H₅⁴⁺ as an irregular cluster: a lower bound from the local energy, built term by term

An electron moves around these fixed nuclei, with positions (x, y, z) in bohr:
  1: charge 1 at (−1.6, 1.8, −0.4)
  2: charge 1 at (−3.3, −1.1, −0.1)
  3: charge 1 at (1.2, 1.5, 1.2)
  4: charge 1 at (1.1, −2, 0.7)
  5: charge 1 at (2.5, −0.2, −1.4)
E is the ground-state energy. In atomic units, without the constant repulsion between the nuclei, H = −∇²/2 + V, where V is the sum over the nuclei of −(charge)/(distance from the nucleus). Write Δ for ∇².
A variational calculation with many Gaussians gives E ≈ −1.7202 (computed). The task is to prove a lower bound without a basis set.

Terms that are alike share a coefficient, and are written as sums:
  Σ is over all the nuclei
  Σ_A is over nucleus 1
  Σ_B is over nucleus 2
  Σ_C is over nucleus 3
  Σ_D is over nucleus 4
  Σ_F is over nucleus 5
  Σ_K is over the pair (4, 5), 3.1 apart
  Σ_L is over the pair (1, 3), 3.2 apart
  Σ_M is over the pair (1, 2), 3.4 apart
  Σ_N is over the pair (3, 5), 3.4 apart
  Σ_O is over the pair (3, 4), 3.5 apart
  Σ_P is over the pair (2, 4), 4.6 apart
Inside a sum, a is the electron's distance from the first nucleus and b from the second. So |∇a| = 1 and Δa = 2/a, and c = ∇a·∇b is the cosine of the angle between the directions to the two nuclei. Also r² = x² + y² + z².

The local energy of φ = exp(−S) is
  W = Hφ/φ = V + ΔS/2 − |∇S|²/2.
For any state ψ, integration by parts gives ⟨ψ|H − W|ψ⟩ = ∫|∇ψ − ψ∇φ/φ|²/2 ≥ 0, so E ≥ inf W (Barta's inequality). Here S must be finite inside the region. It may have cusps, but no kink across a surface, which would add a delta function to W. W is concave in the coefficients of S, so optimizing them is a convex problem with one constraint for each configuration, and only a few constraints are active. Adding a multiple of f to S changes W at the rate Δf/2 − ∇S·∇f. It can raise the best bound by at most its coefficient times the sum of these rates, weighted by the active constraints' Lagrange multipliers. Limits are for ε → 0⁺. Where W diverges, the constraint is that its leading coefficient is not negative, and the rates are those of that coefficient. The rates use the printed coefficients. Multipliers and optimized values are only computed. The multipliers add up to 1, apart from those where W diverges, and negligible ones are left out. “Proved” means that W ≥ the bound was verified for all configurations by interval arithmetic on boxes, with 1/r as a coordinate far away, and with each pole bounded through its coefficient. Proved bounds are rounded down, and the gaps and their percentages come from the bounds and E as printed.

Start with S = α Σ_A(a) + β Σ_B(a) + γ Σ_C(a) + δ Σ_D(a) + η Σ_F(a), a product of orbitals on all the nuclei. W's poles at the nuclei must not be negative, so α ≥ 1, β ≥ 1, γ ≥ 1, δ ≥ 1 and η ≥ 1. But far away all the ∇a are parallel, so |∇S|² tends to at least 25, and the best bound is only −25/2. S needs each cusp only near its own nucleus.

Each new term comes from a scan of simple ones, with additive constants sized from the variational calculation. Every candidate in turn is added, with all the coefficients roughly optimized, and one is picked by how close its bound comes to the computed E, with a penalty for a long formula. The other candidates shown are sampled afterwards, favouring those that gain, but leaving out any that beat it or nearly tie. Pairs of the candidates shown are tried too, though some may be skipped. A pair is kept only if it looks clearly better than those tried that include the term picked and have no tiny coefficient. The search also tries dropping a term that it added earlier. These tries are reported only when they are adopted.

Round 1. About 390 candidates are tried for a term ζf, including these:
  f = ln(Σ(exp(−0.8a))), for which, with m for the sum, ∇m = Σ((−0.8 exp(−0.8a))∇a), Δm = Σ((0.64 − 1.6/a) exp(−0.8a)) and Δf = Δm/m − |∇m|²/m².
  f = Σ_N(ln(a² + b²)), Δf = Σ_N(12/(a² + b²) − 4a²/(a² + b²)² − 4b²/(a² + b²)² − 8abc/(a² + b²)²).
  f = Σ_O(ln(a + b)), Δf = Σ_O(2/(a(a + b)) + 2/(b(a + b)) − 2(1 + c)/(a + b)²).
  f = Σ_D(ln(2 + a)), Δf = Σ_D(2/(a(2 + a)) − 1/(2 + a)²).
With all the coefficients optimized again:
  f | best ζ | bound
  ln(Σ(exp(−0.8a))) | −1.4 | −1.80
  Σ_N(ln(a² + b²)) | no gain (meaning under about 1% of what is left to gain)
  Σ_O(ln(a + b)) | 2.3 | −8.18
  Σ_D(ln(2 + a)) | 2.3 | −8.37
Keep ln(Σ(exp(−0.8a))), so that S = α Σ_A(a) + β Σ_B(a) + γ Σ_C(a) + δ Σ_D(a) + η Σ_F(a) + ζ ln(Σ(exp(−0.8a))).
With ζ = −1.43, η = 0.05, δ = 0.1, γ = 0.09, β = −0.02 and α = 0.13, E ≥ −1.809 is proved, which leaves a gap of 0.089 to the computed E.
At the optimum, the active constraints are:
  (1) (0.5, 0.1, −0.1), 2.0 from nucleus 3: multiplier 0.6
  (2) (1.5, 1.9, 1.5), 0.58 from nucleus 3: multiplier 0.21
  (3) (1.24, −2.65, 0.71), 0.66 from nucleus 4: multiplier 0.1
  (4) (−2.3, 2, −0.6), 0.75 from nucleus 1: multiplier 0.06
  (5) (2.8, −0.3, −1.6), 0.37 from nucleus 5: multiplier 0.03

Round 2. About 380 candidates are tried for a term κf, including these:
  f = ln(Σ_A(exp(−0.5a)) + 0.5 Σ_B(exp(−0.5a)) + Σ_C(exp(−0.5a)) + Σ_D(exp(−0.5a)) + Σ_F(exp(−0.5a))).
  f = Σ_K(ln(2 + ab)), Δf = Σ_K(2a/(b(2 + ab)) + 2b/(a(2 + ab)) + 2c/(2 + ab) − a²/(2 + ab)² − b²/(2 + ab)² − 2abc/(2 + ab)²).
  f = Σ_L(ln(5 + (a − b)²)), Δf = Σ_L(4(a − b)/(a(5 + (a − b)²)) − 4(a − b)/(b(5 + (a − b)²)) + 4(1 − c)/(5 + (a − b)²) + 8(a − b)²(c − 1)/(5 + (a − b)²)²).
  f = ln(Σ_A(exp(−a)) + Σ_B(exp(−a)) + 2 Σ_C(exp(−a)) + Σ_D(exp(−a)) + Σ_F(exp(−a))).
  f = ln(Σ_A(exp(−a)) + Σ_B(exp(−a)) + 0.7 Σ_C(exp(−a)) + Σ_D(exp(−a)) + Σ_F(exp(−a))).
The rates are left out, because not all their weighted sums are reliable.
With all the coefficients optimized again:
  f | best κ | bound
  ln(Σ_A(exp(−0.5a)) + 0.5 Σ_B(exp(−0.5a)) + Σ_C(exp(−0.5a)) + Σ_D(exp(−0.5a)) + Σ_F(exp(−0.5a))) | −1.9 | −1.800
  Σ_K(ln(2 + ab)) | no gain
  Σ_L(ln(5 + (a − b)²)) | 0.028 | −1.803
  ln(Σ_A(exp(−a)) + Σ_B(exp(−a)) + 2 Σ_C(exp(−a)) + Σ_D(exp(−a)) + Σ_F(exp(−a))) | no gain
  ln(Σ_A(exp(−a)) + Σ_B(exp(−a)) + 0.7 Σ_C(exp(−a)) + Σ_D(exp(−a)) + Σ_F(exp(−a))) | 1.0 | −1.781
Keep ln(Σ_A(exp(−a)) + Σ_B(exp(−a)) + 0.7 Σ_C(exp(−a)) + Σ_D(exp(−a)) + Σ_F(exp(−a))), so that S = α Σ_A(a) + β Σ_B(a) + γ Σ_C(a) + δ Σ_D(a) + η Σ_F(a) + ζ ln(Σ(exp(−0.8a))) + κ ln(Σ_A(exp(−a)) + Σ_B(exp(−a)) + 0.7 Σ_C(exp(−a)) + Σ_D(exp(−a)) + Σ_F(exp(−a))).
With κ = 1, ζ = −2.85, η = 0.02, δ = 0.07, γ = 0.04, β = −0.01 and α = 0.07, E ≥ −1.783 is proved, which leaves a gap of 0.063.
At the optimum, the active constraints are:
  (1) (0.54, −0.9, 0.03), 1.4 from nucleus 4: multiplier 0.34
  (2) (1.57, 1.94, 1.46), 0.63 from nucleus 3: multiplier 0.26
  (3) (0.7, −0.2, −0.3), 2.1 from nuclei 4 and 5: multiplier 0.24
  (4) (0.9, −2.6, 0.2), 0.81 from nucleus 4: multiplier 0.1
  (5) (−2.1, 2.2, −0.5), 0.65 from nucleus 1: multiplier 0.04
  (6) (2.9, −0.2, −1.6), 0.45 from nucleus 5: multiplier 0.02

Round 3. About 370 candidates are tried for a term νf, including these:
  f = Σ_O((a − b)²/(a + b)²), Δf = Σ_O(4(a − b)/(a(a + b)²) − 4(a − b)/(b(a + b)²) + 4(1 − c)/(a + b)² − 4(a − b)²/(a(a + b)³) − 4(a − b)²/(b(a + b)³) + 12(1 + c)(a − b)²/(a + b)⁴).
  f = xy/√(5 + r²), Δf = 3r²xy/((5 + r²)²√(5 + r²)) − 7xy/((5 + r²)√(5 + r²)).
  f = Σ_M(ln(a² + b²)), Δf = Σ_M(12/(a² + b²) − 4a²/(a² + b²)² − 4b²/(a² + b²)² − 8abc/(a² + b²)²).
  f = Σ_L((a − b)⁴), Δf = Σ_L(8(a − b)³/a − 8(a − b)³/b + 24(1 − c)(a − b)²).
  f = ln(5 + r²), Δf = 6/(5 + r²) − 4r²/(5 + r²)².
  f = ln(Σ(1/(3 + a)²)), for which, with m for the sum, ∇m = Σ((−2/(3 + a)³)∇a), Δm = Σ(6/(3 + a)⁴ − 4/(a(3 + a)³)) and Δf = Δm/m − |∇m|²/m².
With all the coefficients optimized again:
  f | rates at (1), (2), (3), (4), (5), (6) | weighted sum | best ν | bound
  Σ_O((a − b)²/(a + b)²) | 0.093, 0.082, 0.13, 0.12, 0.014, 0.020 | 0.097 | 0.075 | −1.775
  xy/√(5 + r²) | 0.0081, −0.71, 0.049, 0.12, 0.93, 0.047 | −0.12 | −0.0089 | −1.781
  Σ_M(ln(a² + b²)) | 0.24, −0.40, 0.19, −0.14, −0.13, −0.40 | −0.004 | no gain
  Σ_L((a − b)⁴) | 3.7, −79, 4.9, 3.0, −120, 3.2 | −23 | −0.00016 | −1.780
  ln(5 + r²) | 0.48, −0.45, 0.51, −0.27, −0.46, −0.47 | 0.11 | 0.14 | −1.770
  ln(Σ(1/(3 + a)²)) | −0.048, 0.12, −0.033, 0.14, 0.12, −0.076 | 0.024 | 0.47 | −1.773
Keep ln(5 + r²), so that S = α Σ_A(a) + β Σ_B(a) + γ Σ_C(a) + δ Σ_D(a) + η Σ_F(a) + ζ ln(Σ(exp(−0.8a))) + κ ln(Σ_A(exp(−a)) + Σ_B(exp(−a)) + 0.7 Σ_C(exp(−a)) + Σ_D(exp(−a)) + Σ_F(exp(−a))) + ν ln(5 + r²).
With ν = 0.14, κ = 0.8, ζ = −2.63, η = 0.01, δ = 0.03, γ = 0.027, β = −0.005 and α = 0.02, E ≥ −1.773 is proved, which leaves a gap of 0.053.
At the optimum, the active constraints are:
  (1) (1.4, −0.2, 0), 1.8 from nucleus 5: multiplier 0.46
  (2) (−2.1, 2, 0.1), 0.73 from nucleus 1: multiplier 0.22
  (3) (0.75, −2.28, −0.2), 1.0 from nucleus 4: multiplier 0.18
  (4) (1.6, 2, 1.4), 0.67 from nucleus 3: multiplier 0.13
  (5) (1.8, −1.4, 1.1), 1.0 from nucleus 4: multiplier 0.01

Round 4. About 370 candidates are tried for a term τf, including these:
  f = Σ_K(a/(5 + b)), Δf = Σ_K(2/(a(5 + b)) − 2a/(b(5 + b)²) − 2c/(5 + b)² + 2a/(5 + b)³).
  f = Σ_P(ln(a + b)), Δf = Σ_P(2/(a(a + b)) + 2/(b(a + b)) − 2(1 + c)/(a + b)²).
  f = ln(Σ(1/(3 + a)²)).
  f = ln(Σ(1/(10 + a²))), for which, with m for the sum, ∇m = Σ((−2a/(10 + a²)²)∇a), Δm = Σ(8a²/(10 + a²)³ − 6/(10 + a²)²) and Δf = Δm/m − |∇m|²/m².
With all the coefficients optimized again:
  f | rates at (1), (2), (3), (4), (5) | weighted sum | best τ | bound
  Σ_K(a/(5 + b)) | 0.068, −0.024, 0.0073, −0.079, 0.037 | 0.017 | 0.29 | −1.767
  Σ_P(ln(a + b)) | 0.076, −0.093, 0.043, −0.21, −0.096 | −0.0060 | no gain
  ln(Σ(1/(3 + a)²)) | −0.068, 0.086, 0.096, 0.14, 0.041 | 0.024 | 0.46 | −1.762
  ln(Σ(1/(10 + a²))) | −0.11, 0.048, 0.022, 0.11, −0.0094 | −0.022 | −0.59 | −1.764
Keep ln(Σ(1/(3 + a)²)), so that S = α Σ_A(a) + β Σ_B(a) + γ Σ_C(a) + δ Σ_D(a) + η Σ_F(a) + ζ ln(Σ(exp(−0.8a))) + κ ln(Σ_A(exp(−a)) + Σ_B(exp(−a)) + 0.7 Σ_C(exp(−a)) + Σ_D(exp(−a)) + Σ_F(exp(−a))) + ν ln(5 + r²) + τ ln(Σ(1/(3 + a)²)).
With τ = 0.45, ν = 0.12, κ = 0.8, ζ = −2.78, η = 0.035, δ = 0.047, γ = 0.037, β = 0.003 and α = 0.05, E ≥ −1.763 is proved, which leaves a gap of 0.043.

So far, S = 0.05 Σ_A(a) + 0.003 Σ_B(a) + 0.037 Σ_C(a) + 0.047 Σ_D(a) + 0.035 Σ_F(a) − 2.78 ln(Σ(exp(−0.8a))) + 0.8 ln(Σ_A(exp(−a)) + Σ_B(exp(−a)) + 0.7 Σ_C(exp(−a)) + Σ_D(exp(−a)) + Σ_F(exp(−a))) + 0.12 ln(5 + r²) + 0.45 ln(Σ(1/(3 + a)²))
gives E ≥ −1.763. The gap is 2.5% of the binding energy, −E.

The search went further. Those steps are left out, as each gained little or was not proved, but they did lead to a better bound. The best one proved is E ≥ −1.759, which leaves a gap of 0.039, and comes from
  S = 0.026 Σ_A(a) + 0.01 Σ_B(a) + 0.036 Σ_C(a) + 0.034 Σ_D(a) + 0.03 Σ_F(a) − 3.22 ln(Σ(exp(−0.8a))) + 0.7 ln(Σ_A(exp(−a)) + Σ_B(exp(−a)) + 0.7 Σ_C(exp(−a)) + Σ_D(exp(−a)) + Σ_F(exp(−a))) + 0.1 ln(5 + r²) + 0.5 ln(Σ(1/(3 + a)²)) + 0.4 ln(Σ_A(exp(−a)) + 2 Σ_B(exp(−a)) + Σ_C(exp(−a)) + Σ_D(exp(−a)) + Σ_F(exp(−a))).